The transverse-field Ising model on a triangulated polyhedron with 12 vertices, at Γ = 4

With Pauli matrices on 12 sites, H = C − Γ Σ Xᵢ and C = Σ J ZᵢZⱼ over 30 bonds:
J = 2 on 2–4, 3–7, 4–5, 5–12, 6–11, 7–9, 9–10
J = 1 on 1–4, 1–5, 1–6, 2–3, 2–6, 4–7, 5–6, 5–9, 7–8, 7–11, 8–9, 8–11, 10–11, 10–12
J = −1 on 1–2, 3–4, 3–6, 4–9, 5–11, 6–7, 8–10, 9–12, 11–12
Bound the lowest energy E₀.

Bounds are rounded outwards (lower ones down, upper ones up), and the values g(b) are rounded down before they are summed. Errors come from the printed bounds.

C is least, −25, in 2 configurations, such as {1,2,5,7,8,10} down, which frustrates 1–5, 5–11, 6–7, 6–11, 7–8. So −25 − 12×4 = −73 ≤ E₀ ≤ −48, the energy with every X = 1. Give each site half of its bonds' energy, of size at most ½Σ|J|. Xᵢ anticommutes with that, so E₀ ≥ −2×√(4² + 2²) − 4×√(4² + 2.5²) − 2×√(4² + 3.5²) − 4×√(4² + 4²) ≥ −61.070.

No off-diagonal element is positive, so E₀ ≥ min Hψ/ψ over configurations, for any ψ > 0 (Barta). Take ψ = r^(C/2) with r = 0.8843. If flipping site i raises C by 2bᵢ, then Hψ/ψ = Σ g(bᵢ) with g(b) = −b/2 − 4×0.8843ᵇ, which is at least −5.496 at b = 8, −5.192 at 7, −4.913 at 6, −4.664 at 5, −4.447 at 4, −4.267 at 3, −4.128 at 2, −4.038 at 1, −4 at 0, −4.024 at −1, −4.116 at −2, −4.285 at −3, −4.542 at −4, −4.898 at −5, −5.365 at −6, −5.96 at −7, −6.698 at −8. The worst configuration at 8 of the 24 values of C:
C | configurations | down spins of the worst | Hψ/ψ
−25 | 2 | {1,2,5,7,8,10} | 2g(8) + 4g(5) + 2g(4) + 2g(2) + 2g(1) ≥ −54.874
−23 | 8 | {1,2,5,6,7,8,10} | 2g(8) + g(6) + 3g(5) + 2g(3) + 2g(2) + g(0) + g(−1) ≥ −54.711
−21 | 8 | {1,2,5,7,10} | g(8) + 2g(6) + 3g(5) + g(4) + g(3) + g(2) + g(1) + g(−1) + g(−2) ≥ −54.334
−13 | 92 | {1,2,5,6,7,8,10,11} | 2g(8) + 2g(4) + 4g(3) + 2g(0) + 2g(−5) ≥ −54.75
−9 | 196 | {1,2,5,10} | g(6) + 2g(5) + g(4) + 2g(3) + 2g(2) + g(1) + g(−3) + g(−4) + g(−6) ≥ −53.708
−1 | 484 | {1,2,5,6,10,11} | g(6) + g(4) + 2g(3) + g(2) + g(1) + g(0) + 2g(−1) + g(−2) + g(−6) + g(−7) ≥ −53.549
7 | 330 | {3,8,9,11} | g(6) + g(2) + 3g(1) + 2g(−1) + 2g(−2) + g(−5) + g(−6) + g(−8) ≥ −54.396
21 | 2 | {3,7…11} | 2g(−1) + 2g(−2) + 4g(−3) + 4g(−6) ≥ −54.88
The other 16 values of C give at least −54.719, so Barta's bound is E₀ ≥ −54.88.

The eigenvector certifies −51.75067 ≤ E₀ ≤ −51.75066. It has mean X ≈ 0.90, and weight ≈ 0.015 on the 2 minima of C. Optimized Barta and Rayleigh bounds, with sizes counted after symmetry, and errors from that upper end relative to the 3.75066 that it gains below −48:
  log ψ ∝ C (1 parameter): −54.869 (83%) and −51.617 (3.6%)
  a weight per bond (16 parameters, 0.1 s): −53.671 (51%) and −51.669 (2.2%)
  + ZᵢZⱼ at distance 2 (31 parameters, 0.2 s): −52.435 (18%) and −51.7442 (0.17%)
  + all ZᵢZⱼ (36 parameters, 0.2 s): −52.304 (15%) and −51.7462 (0.12%)
  + any function of each bᵢ (61 parameters, 0.6 s): −51.929 (4.8%) and −51.7499 (0.020%)
Minimizing ⟨H⟩ subject only to ⟨O†O⟩ ≥ 0 needs no enumeration. It gives −52.106 (9.5%; 114 moments) with O spanned by 1 and single Paulis and −52.106 (9.5%; 403 moments) with bond ZZ too.

The two simple lower bounds at other fields, each retuned, with wC shared out among the sites and the rest bounded by C's minimum:
Γ | w | anticommutation ≥ | r | Barta ≥ | E₀ ≤
0.25 | 0.05 | −27.30 | 0.6 | −25.64 | −25.14
1 | 0.3 | −33.99 | 0.726 | −29.03 | −27.19
3 | 0.85 | −51.94 | 0.8537 | −44.82 | −41.39
10 | 1 | −125.90 | 0.9508 | −122.89 | −121.34